Ground-state bootstrap of two planar rotors with nematic coupling

The angles φⱼ have period 2π, and nⱼ = −i ∂/∂φⱼ has no cut-off. H = n₁² + n₂² + V, with
  V = −2 cos φ₁ − 2 cos φ₂ + 0.25 cos(φ₁ − φ₂) − 6 cos 3φ₁ − 0.5 cos(2φ₁ − 2φ₂).
Bound the ground energy E₀ on both sides.

Bounds, including derived ones, are rounded outwards (lower ones down, upper ones up). Gaps and growth factors come from the printed numbers.

The ground state is invariant under (φ₁, φ₂) → (−φ₁, −φ₂). For an angle θ, write i[H, θ] = 2κm with [θ, m] = i, and V′ = i[m, V]. The stationarity of m sin tθ is the recursion 2κt⟨m cos tθ m⟩ = ⟨V′ sin tθ⟩ − ½κt³⟨cos tθ⟩. For instance, at t = 1:
  θ = 3φ₁: κ = 9, m = (1/3)n₁, V′ = (8 sin φ₁ − sin(φ₁ − φ₂) + 72 sin 3φ₁ + 4 sin(2φ₁ − 2φ₂))/12
    ⟨m cos θ m⟩ = (72 + 8⟨cos 2φ₁⟩ − 108⟨cos 3φ₁⟩ − ⟨cos(2φ₁ + φ₂)⟩ + 4⟨cos(φ₁ + 2φ₂)⟩ − 8⟨cos 4φ₁⟩ + ⟨cos(4φ₁ − φ₂)⟩ − 72⟨cos 6φ₁⟩ − 4⟨cos(5φ₁ − 2φ₂)⟩)/432
  θ = 2φ₁ − 2φ₂: κ = 8, m = 0.25n₁ − 0.25n₂, V′ = 0.5 sin φ₁ − 0.5 sin φ₂ − 0.125 sin(φ₁ − φ₂) + 4.5 sin 3φ₁ + 0.5 sin(2φ₁ − 2φ₂)
    ⟨m cos θ m⟩ = (4 − ⟨cos(φ₁ − φ₂)⟩ + 4⟨cos(2φ₁ − φ₂)⟩ + 36⟨cos(φ₁ + 2φ₂)⟩ + 4⟨cos(φ₁ − 2φ₂)⟩ − 64⟨cos(2φ₁ − 2φ₂)⟩ − 4⟨cos(3φ₁ − 2φ₂)⟩ − 4⟨cos(2φ₁ − 3φ₂)⟩ + ⟨cos(3φ₁ − 3φ₂)⟩ − 36⟨cos(5φ₁ − 2φ₂)⟩ − 4⟨cos(4φ₁ − 4φ₂)⟩)/256

For a real periodic F, H is the local energy ε = (H exp F)/exp F plus a positive form in the operators ∂ⱼ − ∂ⱼF. Take
  F = 0.89 cos φ₁ + 0.99 cos φ₂ + 0.05 cos(φ₁ − φ₂) + 0.38 cos 3φ₁ + 0.02 cos(2φ₁ − 2φ₂)
  ∂₁F = −0.89 sin φ₁ − 0.05 sin(φ₁ − φ₂) − 1.14 sin 3φ₁ − 0.04 sin(2φ₁ − 2φ₂)
  ∂₂F = −0.99 sin φ₂ + 0.05 sin(φ₁ − φ₂) + 0.04 sin(2φ₁ − 2φ₂)
  ε = −1.54 − 1.1595 cos φ₁ − 1.0545 cos φ₂ − 0.61855 cos 2φ₁ + 0.346 cos(φ₁ − φ₂) + 0.49005 cos 2φ₂ − 2.58 cos 3φ₁ − 0.057 cos(2φ₁ + φ₂) + 0.0049 cos(2φ₁ − φ₂) − 0.0456 cos(φ₁ + 2φ₂) + 0.0139 cos(φ₁ − 2φ₂) + 1.0146 cos 4φ₁ − 0.3375 cos(2φ₁ − 2φ₂) + 0.057 cos(4φ₁ − φ₂) + 0.0356 cos(3φ₁ − 2φ₂) + 0.0396 cos(2φ₁ − 3φ₂) + 0.6498 cos 6φ₁ + 0.004 cos(3φ₁ − 3φ₂) + 0.0456 cos(5φ₁ − 2φ₂) + 0.0016 cos(4φ₁ − 4φ₂)
A sum of squares proves ε ≥ −5.16, so E₀ ≥ −5.16.

At level L, an operator O combines products of up to L of V's exponentials, and of up to L − 1 with one nⱼ. Every state has ⟨O†O⟩ ≥ 0, and the ground state is stationary and has ⟨O†[H, O]⟩ ≥ 0 too. The least and greatest ⟨H⟩ that they allow bound E₀, by exactly checked semidefinite duals. The gap is from the lower bound to the best trial energy, relative to the energy gained from V, −E₀ ≈ 4.37.

L | operators | lower, from ⟨O†O⟩ alone | lower | upper | gap | seconds
1 | 13 | −5.14 | −4.90 | none | 0.12 | 0.1
2 | 67 | −4.3806 | −4.37519 | −1.36 | 2.0×10⁻⁴ | 4

Trial states give E₀ ≤ −4.3718 (a product state) and E₀ ≤ −4.37431 (all |nⱼ| ≤ 15). With constraints left out at level 2:

restriction | lower | distance from the best trial energy grows by
no exponential multiplies an nⱼ | −4.387 | ×14
only multiples of one term's angle | −4.3811 | ×7.7
no product of two exponentials | −4.422 | ×54
no new operator uses 2φ₁ − 2φ₂ | −4.3773 | ×3.4
no new operator uses φ₂ | −4.3767 | ×2.7

The constraints bound other means too. The last two columns are uncertified.

mean of | certified at level 2, with ⟨H⟩ ≤ the trial energy | an optimum of ⟨O†O⟩ ≥ 0 at level 1 | product state
cos(2φ₁ − 2φ₂) | [0.2923, 0.2962] | 0.33 | 0.28
cos(φ₁ − φ₂) | [0.7122, 0.7217] | 0.65 | 0.71
cos φ₁ | [0.9254, 0.9330] | 0.83 | 0.93
cos φ₂ | [0.7629, 0.7707] | 0.78 | 0.77
cos 3φ₁ | [0.5669, 0.5711] | 0.62 | 0.57
n₁² | [1.912, 1.948] | 1.40 | 1.93
n₁n₂ | [−0.0185, −0.0167] | −0.014 | 0 within 10⁻⁴
n₂² | [0.463, 0.479] | 0.40 | 0.47

The mean of 0.25 cos(φ₁ − φ₂) is provably positive, so that term is frustrated. O = −0.3 sin φ₁ − sin φ₂ + 0.4 sin(φ₁ − φ₂) − 0.2 sin(2φ₁ − 2φ₂) has zero mean, ⟨O[H, O]⟩ ≤ 1.02 and ⟨O²⟩ ≥ 0.472, so E₁ − E₀ ≤ 2.162 (diagonalization gives 1.936). Second-order perturbation theory gives −6.03, which is provably too low. The harmonic approximation min V + ½Σω, with min V ≈ −10.25 and ω ≈ 2.72, 10.75, gives −3.515, which is provably too high.